Exact dimer ground states of a spin-½ chain with two dimers per cell

Each cell n ∈ ℤ has spins aₙ, bₙ, cₙ and dₙ of length ½ (ħ = 1), in that order. With Tₙ = aₙ + bₙ and Uₙ = cₙ + dₙ,

H = D + λV, D = Σₙ [0.5 Tₙ² + 0.5 Uₙ²], V = Σₙ [dₙ·Tₙ + bₙ·Uₙ + 2 bₙ₊₁·Uₙ].

Singlets on these dimers have energy 0. Bracket the range −λ₋ ≤ λ ≤ λ₊ in which no state is lower.

Bounds are rounded outwards (lower ones down, upper ones up), but values after ≈ are rounded to the nearest. Percentages come from the printed bounds.

If C is a spin, or a sum of spins, outside a dimer of total spin T, and has length at most ℓ, then −r T²/2 ≤ C·T ≤ ℓ T²/2, with r = 1 for ℓ = ½ and ℓ + 1 otherwise, the triplet being the worst case. H ≥ 0 as long as each dimer's term in D pays for its terms in λV.

For λ > 0, the terms of V, grouped by dimer, obey dₙ·Tₙ ≥ −Tₙ²/2 and (bₙ + bₙ₊₁)·Uₙ + bₙ₊₁·Uₙ ≥ −(2 + 1) Uₙ²/2, so λ₊ ≥ 1/3. H is also the sum of the translates of

0.5 T₂² + 0.36 U₁² + 0.14 U₂² + λ[d₂·T₂ + b₂·U₂ + 2 b₂·U₁],

which on c₁…d₂ first turns negative at |λ| = 0.6400 for total spin 0, 0.5587 for 1 and 0.6206 for 2 (and no sooner for any other), so λ₊ ≥ 0.558.

Any state with ⟨λV⟩ < 0 wins once |λ| > ⟨D⟩/|⟨V⟩|. Trial states that gained little or nothing are left out. As a product state that repeats every cell, couple a₁ with d₁ to a singlet, so that ⟨a₁·d₁⟩ = −3/4; likewise c₁ with b₂. Per cell this has ⟨D⟩ = 3/2 and ⟨V⟩ = −9/4, so λ₊ ≤ 2/3. The best state of a finite run, with singlets elsewhere, gives λ₊ ≤ 0.6168 on a₁…b₂ (total spin 1), 0.5993 on a₁…d₂ (1), 0.5875 on a₁…b₃ (1) and 0.5857 on a₁…d₃ (1). Matrix-product states of bond dimension χ give λ₊ ≤ 0.7971/1.3630 ≤ 0.5849 (χ = 8). The shares printed above for c₁…d₂ are rounded, so its optimized bound below is higher. Sharing each term among its copies in a cluster, equally or optimally, gives these lower bounds on λ₊:

best cluster tried of each length | equal shares | optimized | short of 0.5849 by | time
c₁…d₂ | 0.475 | 0.559 | 4.4% | 0.03 s
c₁…a₃ | 0.475 | 0.559 | 4.4% | 0.03 s
c₁…b₃ | 0.417 | 0.561 | 4.1% | 0.04 s
b₁…b₃ | 0.455 | 0.561 | 4.1% | 0.08 s
c₁…d₃ | 0.480 | 0.572 | 2.2% | 0.1 s
c₁…a₄ | 0.480 | 0.572 | 2.2% | 0.5 s
c₁…b₄ | 0.476 | 0.573 | 2.0% | 3 s

So 0.573 ≤ λ₊ ≤ 0.5849. The lower bound comes from the row c₁…b₄, and the upper from the state with χ = 8, by separate certificates that are not printed.

For λ < 0, the terms of −V, grouped by dimer, obey −dₙ·Tₙ ≥ −(1/2) Tₙ²/2 and −(bₙ + bₙ₊₁)·Uₙ − bₙ₊₁·Uₙ ≥ −(1 + 1/2) Uₙ²/2, so λ₋ ≥ 2/3. H is also the sum of the translates of

0.5 T₂² + 0.375 U₁² + 0.125 U₂² + λ[d₂·T₂ + b₂·U₂ + 2 b₂·U₁],

which on c₁…d₂ first turns negative at |λ| = 4.4755 for total spin 0, 0.9348 for 1, 0.8531 for 2 and 1.0000 for 3, so λ₋ ≥ 0.853.

As a product state that repeats every cell, couple c₁ + b₂ (spin 1) with a₂ to total spin ½, pointing up, so that, for example, ⟨c₁·a₂⟩ = −1/2, ⟨cᶻ₁⟩ = 1/3 and ⟨aᶻ₂⟩ = −1/6; point d₁ up. Per cell this has ⟨D⟩ = 7/6 and ⟨V⟩ = 43/36, so λ₋ ≤ 42/43 ≈ 0.9767. Finite runs give λ₋ ≤ 0.9323 on a₁…b₃ (total spin 2) and 0.9239 on a₁…d₃ (2). Matrix-product states give λ₋ ≤ 1.3196/1.5185 ≤ 0.8691 (χ = 4) and 1.2755/1.4748 ≤ 0.8649 (χ = 8). The shares printed above for c₁…d₂ are rounded, so its optimized bound below is higher. Clusters give these lower bounds on λ₋:

best cluster tried of each length | equal shares | optimized | short of 0.8649 by | time
c₁…d₂ | 0.730 | 0.854 | 1.3% | 0.03 s
c₁…a₃ | 0.730 | 0.854 | 1.3% | 0.03 s
a₁…d₂ | 0.581 | 0.8577 | 0.83% | 0.05 s
a₁…a₃ | 0.581 | 0.8577 | 0.83% | 0.08 s
c₁…d₃ | 0.740 | 0.8601 | 0.55% | 0.2 s
c₁…a₄ | 0.740 | 0.8601 | 0.55% | 0.7 s
a₁…d₃ | 0.694 | 0.8613 | 0.42% | 4 s

So 0.8613 ≤ λ₋ ≤ 0.8649. The lower bound comes from the row a₁…d₃, and the upper from the state with χ = 8, by separate certificates that are not printed.